Bounds on the spread of a π₁ hole in 2-pyrone

2-Pyrone, C₅H₄O₂, is the planar ring O–C(O)–CH–CH–CH–CH, numbered 1 to 6 in that order, with O7 on C2. The ring atoms lie on a circle in the yz plane, with z pointing from its centre to O1 and numbers increasing from +z towards +y, and outside bonds are radial. It has O1–C2 = 1.39, C2–C3 = 1.47, C3–C4 = 1.36, C4–C5 = 1.44, C5–C6 = 1.36, C6–O1 = 1.33, C2–O7 = 1.20 and C–H = 1.09 Å. Ĥ is the Coulomb Hamiltonian of 8 π electrons (42 more are frozen) in 7 orbitals: π₁² π₂² π₃² π₄² of Hartree–Fock (RHF) in cc-pVDZ, and the 3 virtual π combinations closest to the STO-3G space. Its rounded integrals define a finite-basis problem, not the continuum one. Energies are in eV, with totals counted from E(RHF) = −341.398 Eh. The Fock levels are π₁ −18.11 (57% on O1), π₂ −14.08 (50% on O7), π₃ −12.40 (35% on C4), π₄ −8.98 (28% on C3), π₅ 4.42 (30% on C4), π₆ 6.84 (32% on C2) and π₇ 10.94. Percentages are uncertified weights of orbitals on atoms and, below, of vectors in excitations i → a of the RHF determinant (only the largest are listed).

ψ is the lowest of 490 ¹A′ states (in Cs). An electron is suddenly removed from π₁. Bound the probability F(t) that the ion is left less than t above ψ, from k Lanczos steps on the normalized hole state. Their diagonal and off-diagonal elements a_k and b_k are fixed by its first 2k energy moments (ψ comes from an untimed, verified diagonalization). Bounds are rounded outwards. Widths are taken from the printed bounds; other table entries, intermediate steps and diagnostics use unrounded values.

The π₁ spin orbital has occupation 0.9936, and its hole spreads over 784 ²A″ states with mean a₁ = 18.056, against Koopmans' 18.11. The variance, b₁² = 4.376², is 13% π₁ π₃ → π₅, 13% π₂ π₄ → π₅ and 7.6% π₁² → π₅. By Cantelli, F(10) ≤ 4.376²/(4.376² + 8.056²) ≈ 0.228 and F(34) ≥ 15.944²/(4.376² + 15.944²) ≈ 0.929.

With a₂ = 31.829 and b₂ = 9.642, the orthonormal polynomials at t = 22 are p₁ = 3.944/4.376 = 0.9013 and p₂ = (−9.829×0.9013 − 4.376)/9.642 = −1.3726. So a line at 22 can hold at most 1/(1 + 0.9013² + 1.3726²) ≈ 0.271. It does so when the Lanczos matrix is extended to 3×3 with the diagonal element 22 − 9.642×0.9013/(−1.3726) ≈ 28.3, which gives the rounded weights 0.7066 at 15.8, 0.2705 at 22 and 0.0229 at 40.4. By the Chebyshev–Markov–Stieltjes inequalities, its weight below t, without and with that line, encloses the true one: F(22) is in [0.706, 0.978]. No gap is needed.

The chain goes on with (a, b) = (34.7, 12.1), (43.0, 15.3), …, and 32 steps take 11 ms. The table bounds F(t), and its last row the most that any cell of a fine partition of the energy axis can hold:
t | k = 1 | k = 2 | k = 4 | k = 8 | k = 16 | k = 32
10 | [0, 0.228] | [0, 0.056] | [0, 0.007] | [0, 0.002] | [0, 0.001] | [0, 0.001]
14 | [0, 0.538] | [0, 0.291] | [0, 0.121] | [0, 0.091] | [0, 0.030] | [0.002, 0.004]
16 | [0, 0.820] | [0, 0.757] | [0, 0.749] | [0.007, 0.706] | [0.075, 0.635] | [0.384, 0.556]
18 | [0, 1] | [0.120, 0.961] | [0.392, 0.895] | [0.453, 0.870] | [0.526, 0.821] | [0.560, 0.760]
20 | [0.164, 1] | [0.514, 0.971] | [0.627, 0.942] | [0.672, 0.922] | [0.757, 0.893] | [0.812, 0.874]
22 | [0.448, 1] | [0.706, 0.978] | [0.732, 0.970] | [0.775, 0.953] | [0.841, 0.919] | [0.865, 0.896]
26 | [0.767, 1] | [0.840, 0.990] | [0.875, 0.983] | [0.895, 0.977] | [0.917, 0.967] | [0.934, 0.960]
34 | [0.929, 1] | [0.930, 1] | [0.956, 0.997] | [0.967, 0.992] | [0.976, 0.986] | [0.980, 0.984]
any one line | ≤ 1 | ≤ 0.95 | ≤ 0.82 | ≤ 0.74 | ≤ 0.60 | ≤ 0.52

Diagonalization (uncertified) finds the main lines 0.47 at 15.62 (42% π₁ hole), 0.082 at 16.42 (31% π₄² → π₆), 0.17 at 18.08 (24% π₃ π₄ → π₅) and 0.057 at 19.13 (30% π₂ π₄ → π₅). The widest interval left, at t = 18, is 0.08 eV from the line at 18.08. By k = 32, at least 48% of the π₁ hole is provably outside its strongest line.

For each hole, the same bounds on F at a window's two ends bound the weight in it:
hole | occupation | a₁ | b₁ | k | heaviest Ritz line | window | weight in it
π₁ | 0.994 | 18.06 | 4.38 | 32 | 0.494 at 15.64 | 14 to 18 | [0.556, 0.758]
π₂ | 0.980 | 14.74 | 4.42 | 32 | 0.726 at 12.71 | 11 to 15 | [0.729, 0.745]
π₃ | 0.975 | 12.76 | 3.03 | 32 | 0.845 at 11.81 | 10 to 14 | [0.859, 0.864]
π₄ | 0.960 | 9.65 | 3.39 | 32 | 0.931 at 8.86 | 7 to 11 | [0.931, 0.932]